How much charge puts NaF¹⁹⁺'s 1sσ level at −112.5?

An electron in ℝ³ has H = −½Δ − λ(11/r_A + 9/r_B) in atomic units, with A and B fixed 0.1 apart. 1sσ is the lowest level with axial angular momentum 0. We enclose the coupling λ at which its energy is −112.5.

Bounds are rounded outwards (lower ones down, upper ones up), and the denominator ⟨P·WP⟩ is rounded down. Gaps come from the printed bounds.

Put ξ = (r_A+r_B)/0.1, η = (r_B−r_A)/0.1 and ψ = e^(−0.75ξ)P(ξ,η). Times 2r_Ar_B, the equation becomes LP = λWP, with W = 2ξ + 0.2η ≥ 1.8 and
LP = −(ξ²−1)(P_ξξ − 1.5P_ξ) − 2ξ(P_ξ − 0.75P) − (1−η²)(P_ηη − 0.5625P) + 2ηP_η.
L is symmetric for the weight e^(−1.5ξ), under which ξ and η are independent, with ⟨ξ⟩ = 5/3, ⟨ξ²⟩ = 29/9, ⟨ξ³⟩ = 67/9, ⟨ξ⁴⟩ = 563/27, ⟨η²⟩ = 1/3, ⟨η⁴⟩ = 1/5, ⟨η⁶⟩ = 1/7 and ⟨η⁸⟩ = 1/9.

λ is the lowest eigenvalue of this problem, and Temple's bound needs a floor ρ under the second. The values of 1/λ are the eigenvalues of the attraction relative to −½Δ + 112.5. For one charge Z they are (1/15)Z times 1 (once), 1/2, 1/3, …, from hydrogen's levels at m = 0. By Weyl's inequality, the sum's second is at most A's second plus B's first. So 1/λ₂ ≤ (11/15)(1/2) + (3/5)(1), and ρ = 30/29 will do. Adding the two top ones already gives λ ≥ 3/4.

L acts as
L(1) = 0.5625 + 1.5ξ − 0.5625η²,
L(η²) = −2 + 6.5625η² + 1.5ξη² − 0.5625η⁴,
L(ξ) = −1.5 − 1.4375ξ + 3ξ² − 0.5625ξη²,
L(η) = 2.5625η + 1.5ξη − 0.5625η³,
so P = 18 + ξ + 2η + 2η² has LP = 4.625 + 25.5625ξ + 5.125η + 3ξ² + 3ξη + 3η² + 2.4375ξη² − 1.125η³ − 1.125η⁴ and WP = 36ξ + 3.6η + 2ξ² + 4.2ξη + 0.4η² + 4ξη² + 0.4η³.
Then ⟨P·LP⟩/⟨P·WP⟩ ≈ 1225.504/1428.157, the mean, is between 0.8581 and 0.85811, so λ ≤ 0.85811. The residual f = LP − 0.86WP is
4.625 − 5.3975ξ + 2.029η + 1.28ξ² − 0.612ξη + 2.656η² − 1.0025ξη² − 1.469η³ − 1.125η⁴.
Averaged over η, f² is about 28.6848 − 61.3573ξ + 46.5966ξ² − 14.6731ξ³ + 1.63840ξ⁴, and its exact coefficients give ⟨f²⟩ ≤ 1.50. The variance is at most ⟨f²/W⟩/⟨P·WP⟩, and W ≥ 1.8 puts that under 1.50/(1.8×1428.157) ≤ 0.000584. Temple's bound, mean − variance/(ρ − mean), is λ ≥ 0.8581 − 0.000584/(30/29 − 0.85811) ≥ 0.8547.

Goerisch's device recovers what W ≥ 1.8 wastes: for any polynomial w, ⟨f²/W⟩ ≤ 2⟨fw⟩ − ⟨Ww²⟩ + ⟨(f−Ww)²⟩/1.8. From 0.834 at w = 0, the best w of degrees (0,1) in ξ and η gives 0.829 (λ ≥ 0.85480), (1,2) gives 0.454 (λ ≥ 0.85629), (1,4) gives 0.442 (λ ≥ 0.85634), (2,6) gives 0.304 (λ ≥ 0.85689) and (4,8) gives 0.258 (λ ≥ 0.85707).

At w = 0, dropping any term but the 18 from 18 + ξ + 2η + 2η² leaves [0.828, 0.860] without 2η², [0.838, 0.860] without ξ and [0.846, 0.860] without 2η.

Lehmann's method maximizes Temple's bound over all P of given degrees in ξ and η, still with ρ = 30/29. The small w has the same degrees as P, and the large w, which the gap refers to, one more in ξ and two more in η. Each row raises whichever degree turns out to help more.
degrees | λ ≥ (small w) | λ ≥ (large w) | λ ≤ | gap/λ | time
(0,0) | 0.810 | 0.829 | 0.863 | 4.0% | 2 ms
(1,0) | 0.824 | 0.839 | 0.862 | 2.7% | 3 ms
(1,1) | 0.830 | 0.842 | 0.860 | 2.1% | 6 ms
(1,2) | 0.8564 | 0.8570 | 0.8581 | 0.13% | 10 ms
(2,2) | 0.85764 | 0.85778 | 0.85803 | 0.029% | 20 ms
(3,2) | 0.85784 | 0.85790 | 0.85802 | 0.014% | 40 ms
(3,3) | 0.857940 | 0.857965 | 0.858013 | 0.0056% | 60 ms
(4,3) | 0.857981 | 0.857992 | 0.858012 | 0.0023% | 0.1 s
(4,4) | 0.8579975 | 0.8580019 | 0.8580114 | 0.0011% | 0.2 s

By scaling, charges 11 and 9 at the distance 0.1λ have the energy (−112.5)/λ². By the virial theorem, distance times energy falls as they part, so NaF¹⁹⁺ at 0.1 has 1sσ below (−112.5)/0.858012 ≤ −131.1.